34 particles with the Yukawa repulsion exp(−2r)/r in a periodic 2D cell

34 identical classical particles lie in a periodic cell of area 34, which is a 60° rhombus. They and their images interact by v(r) = exp(−2r)/r. Enclose e₀, the least value of the energy per particle e.

Bounds, including those on the frustration, are rounded outwards (lower ones down, upper ones up). Gaps come from the printed bounds.

The edges are 6.266, 6.266, and the wave exp(2πik·x) with indices (n₁ n₂) has k² = q/29.445, where q = n₁² + n₂² − n₁n₂. Take Ewald's split v = s + w with s = ∫ exp(−τr²) exp(−1/τ) dτ/√(πτ) over τ > π, and let a hat denote the Fourier transform. Then e = b + ½ Σ s(r) + ½ Σ m ŵ(k). The first sum is over a particle's partners and images, averaged over particles, and the second over k ≠ 0, with m = |Σ exp(2πik·x)|²/1156. The constant is b = [ŵ(0) − w(0)]/2 = 0.36505. Both sums are nonnegative, so e₀ ≥ 0.3650.

A Bravais lattice fits if its reciprocal basis has integer indices with determinant ±34. The best found are:
basis | q | first three r (partners) | ½ Σ s | ½ Σ m ŵ | e, at most
(4 6) (3 −4) | 28, 37 | 0.975 (2), 1.121 (2), 1.151 (2) | 0.017549 | 0.015192 | 0.39780
(6 2) (1 6) | 28, 31 | 0.975 (2), 1.026 (2), 1.391 (2) | 0.019585 | 0.016864 | 0.40150
(1 5) (7 1) | 21, 43 | 0.845 (2), 1.208 (2), 1.329 (2) | 0.0340 | 0.0281 | 0.4272
(3 5) (5 −3) | 19, 49 | 0.803 (2), 1.29 (2), 1.329 (2) | 0.04454 | 0.03623 | 0.4459
The best of 304 numerical descents is lower by 0.00028. A particle's nearest partners average 0.35 at 0.97–0.98, 1.06 at 0.99–1.00, 1.06 at 1.02–1.03, 0.18 at 1.06, 0.71 at 1.07–1.08 and 1.24 at 1.09–1.13, and its verified energy gives e₀ ≤ 0.39752.

Following Delsarte and Yudin, move a function g(x) = Σ g_k cos(2πk·x)/34 from the first sum to the second. Both stay nonnegative if g lies below s summed over images and g_k ≥ −ŵ(k), and the bound rises by [g₀ − g(0)]/2. Linear programs find g, and Taylor bounds on boxes prove the inequality. Gaps are relative to the 0.0325 between b and the upper bound. Unused waves have g_k = 0, so their ½ Σ m ŵ is dropped, which is listed for the best trial on the same scale. The relaxed (dual) optimum can give an unused wave an impossible m ≤ −0.002, and the first with k² < 5.5 is named.
q up to | waves | lower bound | gap | dropped | violated | seconds
9 | 36 | 0.3690 | 88% | 46% | m(4 2) = −0.23 | 0.1
19 | 72 | 0.3769 | 63% | 45% | m(5 4) = −0.25 | 0.1
31 | 120 | 0.3823 | 47% | 15% | m(7 6) = −0.091 | 0.2
64 | 240 | 0.39380 | 11% | under 0.1% | m(9 7) = −0.086 | 0.2
97 | 360 | 0.39405 | 11% | under 0.1% | m(10 10) = −0.0058 | 0.3
148 | 546 | 0.39409 | 11% | under 0.1% | m(14 9) = −0.033 | 0.4
So 0.39409 ≤ e₀ ≤ 0.39752.

Some waves of the best certificate, with m averaged over those related by symmetry (uncertified; 0 means zero within the solvers' tolerance):
indices | number | q | k | ŵ | ŵ + g_k | m, relaxed | m, trial
(1 1) | 6 | 1 | 0.184 | 0.969 | 1.00 | 0 | 3×10⁻⁵
(2 1) | 6 | 3 | 0.319 | 0.573 | 0.591 | 0 | 7×10⁻⁵
(2 2) | 6 | 4 | 0.369 | 0.456 | 0.469 | 0 | 1×10⁻⁵
(3 3) | 6 | 9 | 0.553 | 0.172 | 0.165 | 0 | 7×10⁻⁵
(4 2) | 6 | 12 | 0.638 | 0.103 | 0.0905 | 0 | 3×10⁻⁵
(4 3) | 12 | 13 | 0.664 | 0.0879 | 0.0739 | 0 | 0.0002
(4 4) | 6 | 16 | 0.737 | 0.0550 | 0.0399 | 0 | 0.00094
(5 3) | 12 | 19 | 0.803 | 0.0351 | 0.0200 | 0 | 0.0002
(5 4) | 12 | 21 | 0.845 | 0.0262 | 0.0124 | 0 | 0.0037
(5 5) | 6 | 25 | 0.921 | 0.0149 | 0.00339 | 0 | 0.019
(6 3) | 6 | 27 | 0.958 | 0.0113 | 0.0012 | 0 | 0.0042
(6 4) | 12 | 28 | 0.975 | 0.00988 | 0.00054 | 0 | 0.024
(6 5) | 12 | 31 | 1.026 | 0.00659 | 0 | 0.18 | 0.18
(6 6) | 6 | 36 | 1.106 | 0.00341 | 0 | 0.55 | 0.37
(7 4) | 12 | 37 | 1.121 | 0.00299 | 0 | 0.054 | 0.0078
(7 5) | 12 | 39 | 1.151 | 0.00231 | 0.00027 | 0 | 0.030
(7 6) | 12 | 43 | 1.208 | 0.00139 | 0.00070 | 0 | 0.038
(8 4) | 6 | 48 | 1.277 | 0.000739 | 0.0014 | 0 | 0.0027
(7 7) | 6 | 49 | 1.290 | 0.000652 | 0.0014 | 0 | 0.014
(8 5) | 12 | 49 | 1.290 | 0.000652 | 0.0016 | 0 | 0.0048
Over all waves, and from unrounded values, the trial's ½ Σ (ŵ + g_k) m is 53% of the gap, with 8% from (5 4), and its pairs' s − g is the rest.

The infinite triangular crystal has e = 0.393543. This cell provably frustrates it, by between 0.00054 and 0.0040 per particle.